Cluster expansion of a lattice gas on the chain: how to share the energy among clusters

The infinite chain has a site at every integer x, and R is the distance between two sites. Each site has an occupation n = 0 or 1, and H = Σ V nᵢnⱼ + Σ W nᵢnⱼnₖ + Σ Y nᵢnⱼnₖnₗ − Σ μ nᵢ, counting each pair once, with couplings labelled by symmetry class. W acts on every image of the straight row 0, 1, 2 (1 per site). Y acts on every image of the straight row −1, 0, 1, 2 (1 per site).

class | R² | example | pairs per site
1 | 1 | 0 to 1 | 1
2 | 4 | 0 to 2 | 1
3 | 9 | 0 to 3 | 1

Bound the ground-state energy per site, E₀, for (V₁, V₂, V₃, W, Y, μ) = (3, 2, −1, −1, 1, 7), (4, 1, −1, 1, −1, 1) and (3, 3, 3, −1, 1, 17).

Lower bounds given as decimals are rounded down. Gaps come from the printed bounds.

With spatial averages θ = ⟨n⟩, P = ⟨nᵢnⱼ⟩, T = ⟨nᵢnⱼnₖ⟩ and U = ⟨nᵢnⱼnₖnₗ⟩, the energy per site is E = V₁P₁ + V₂P₂ + V₃P₃ + WT + YU − μθ. If a cluster's energy ε averages to E over its symmetry images, then E₀ ≥ min ε. Equal shares divide each coefficient by the number of such terms in the cluster. Optimized shares, from a linear program, move weight between terms that are congruent under the lattice's symmetries. Consistent marginals also allow differences of congruent products that are not in H, which average to zero too. Every bound is checked exactly on all states. The clusters need not be nested, and a site's letter also stands for its value.

sites | cluster | terms in θ, P₁, P₂, P₃, T, U | states up to symmetry
4 | a at −1, b at 0, c at 1, d at 2 | 4, 3, 2, 1, 2, 1 | 10
5 | a at −1, b at 0, c at 1, d at 2, e at 3 | 5, 4, 3, 2, 3, 2 | 20
7 | a at −2, b at −1, c at 0, d at 1, e at 2, f at 3, g at 4 | 7, 6, 5, 4, 5, 4 | 72
8 | a at −3, b at −2, c at −1, d at 0, e at 1, f at 2, g at 3, k at 4 | 8, 7, 6, 5, 6, 5 | 136
11 | a at −4, b at −3, c at −2, d at −1, e at 0, f at 1, g at 2, k at 3, l at 4, m at 5, o at 6 | 11, 10, 9, 8, 9, 8 | 1056

The 4-site cluster can be checked by hand. The table below lists its states up to symmetry, with their sums of the terms in θ, P₁, P₂, P₃, T, U, and their energies.
For (3, 2, −1, −1, 1, 7), equal shares for (θ, P₁, P₂, P₃, T, U) are (−7/4, 1, 1, −1, −1/2, 1), which gives ε₁ ≥ −9/2. Adding (7/12)(a + d) − (7/12)(b + c), which averages to 0, gives ε₁′ ≥ −11/3.
For (4, 1, −1, 1, −1, 1), equal shares are (−1/4, 4/3, 1/2, −1, 1/2, −1), which gives ε₂ ≥ −3/2. Adding (5/12)(a + d) − (5/12)(b + c), which averages to 0, gives ε₂′ ≥ −2/3.
For (3, 3, 3, −1, 1, 17), equal shares are (−17/4, 1, 3/2, 3, −1/2, 1), which gives ε₃ ≥ −39/4. Adding −(5/4)(a + d) + (5/4)(b + c), which averages to 0, gives ε₃′ ≥ −17/2.

abcd | sums of its terms | 4ε₁ | 6ε₁′ | 12ε₂ | 6ε₂′ | 4ε₃ | 2ε₃′
0000 | 0, 0, 0, 0, 0, 0 | 0 | 0 | 0 | 0 | 0 | 0
0001 | 1, 0, 0, 0, 0, 0 | −7 | −7 | −3 | 1 | −17 | −11
0010 | 1, 0, 0, 0, 0, 0 | −7 | −14 | −3 | −4 | −17 | −6
0011 | 2, 1, 0, 0, 0, 0 | −10 | −15 | 10 | 5 | −30 | −15
0101 | 2, 0, 1, 0, 0, 0 | −10 | −15 | 0 | 0 | −28 | −14
0110 | 2, 1, 0, 0, 0, 0 | −10 | −22 | 10 | 0 | −30 | −10
0111 | 3, 2, 1, 0, 1, 0 | −11 | −20 | 35 | 15 | −39 | −17
1001 | 2, 0, 0, 1, 0, 0 | −18 | −20 | −18 | −4 | −22 | −16
1011 | 3, 1, 1, 1, 0, 0 | −17 | −22 | 1 | 3 | −29 | −17
1111 | 4, 3, 2, 1, 2, 1 | −12 | −18 | 36 | 18 | −32 | −16

For (3, 2, −1, −1, 1, 7), take vacancies only where x ≡ 0 mod 3 (3-site cell). Its moments (θ, P₁, P₂, P₃, T, U) are (2/3, 1/3, 1/3, 2/3, 0, 0), so E₀ ≤ −11/3. The table gives a lowest state of each cluster under equal shares, and its lower bounds. Gaps, in brackets, are relative to the ordering energy (a uniformly random configuration’s energy minus this one’s), −41/16 + 11/3 = 53/48. Consistent marginals gain nothing over optimized shares on these clusters.

sites | lowest state | equal | optimized
4 | 1001 | −9/2 (75%) | −11/3
5 | 11011 | −133/30 (69%) | −11/3
7 | 1011011 | −79/20 (26%) | −11/3
8 | 11011011 | −4.098 (39%) | −11/3
11 | 11011011011 | −3.975 (28%) | −11/3

So E₀ = −11/3. On 4 sites equal shares pick 1001, which, averaged over the cluster's symmetries, gives ⟨b⟩ = 0 but ⟨a⟩ = 1, although these are congruent.

For (4, 1, −1, 1, −1, 1), take particles only where x ≡ 0 mod 3 (3-site cell). Its moments are (1/3, 0, 0, 1/3, 0, 0), so E₀ ≤ −2/3. Gaps, in brackets, are relative to the ordering energy, 9/16 + 2/3 = 59/48. Consistent marginals gain nothing over optimized shares on these clusters.

sites | lowest state | equal | optimized
4 | 1001 | −3/2 (68%) | −2/3
5 | 01001 | −9/10 (19%) | −2/3
7 | 1001001 | −13/14 (21%) | −2/3
8 | 01001001 | −31/40 (8.8%) | −2/3
11 | 01001001001 | −65/88 (5.9%) | −2/3

So E₀ = −2/3.

For (3, 3, 3, −1, 1, 17), take vacancies only where x ≡ 0 mod 4 (4-site cell). Its moments are (3/4, 1/2, 1/2, 1/2, 1/4, 0), so E₀ ≤ −17/2. Gaps, in brackets, are relative to the ordering energy, −101/16 + 17/2 = 35/16. Consistent marginals gain nothing over optimized shares on these clusters.

sites | lowest state | equal | optimized
4 | 0111 | −39/4 (57%) | −17/2
5 | 10111 | −134/15 (20%) | −17/2
7 | 1110111 | −677/70 (54%) | −17/2
8 | 11100111 | −9.770 (58%) | −17/2
11 | 11101110111 | −9.276 (35%) | −17/2

So E₀ = −17/2.

The linear programs for the two largest clusters took 0.07 s on 8 sites and 0.9 s on 11 sites.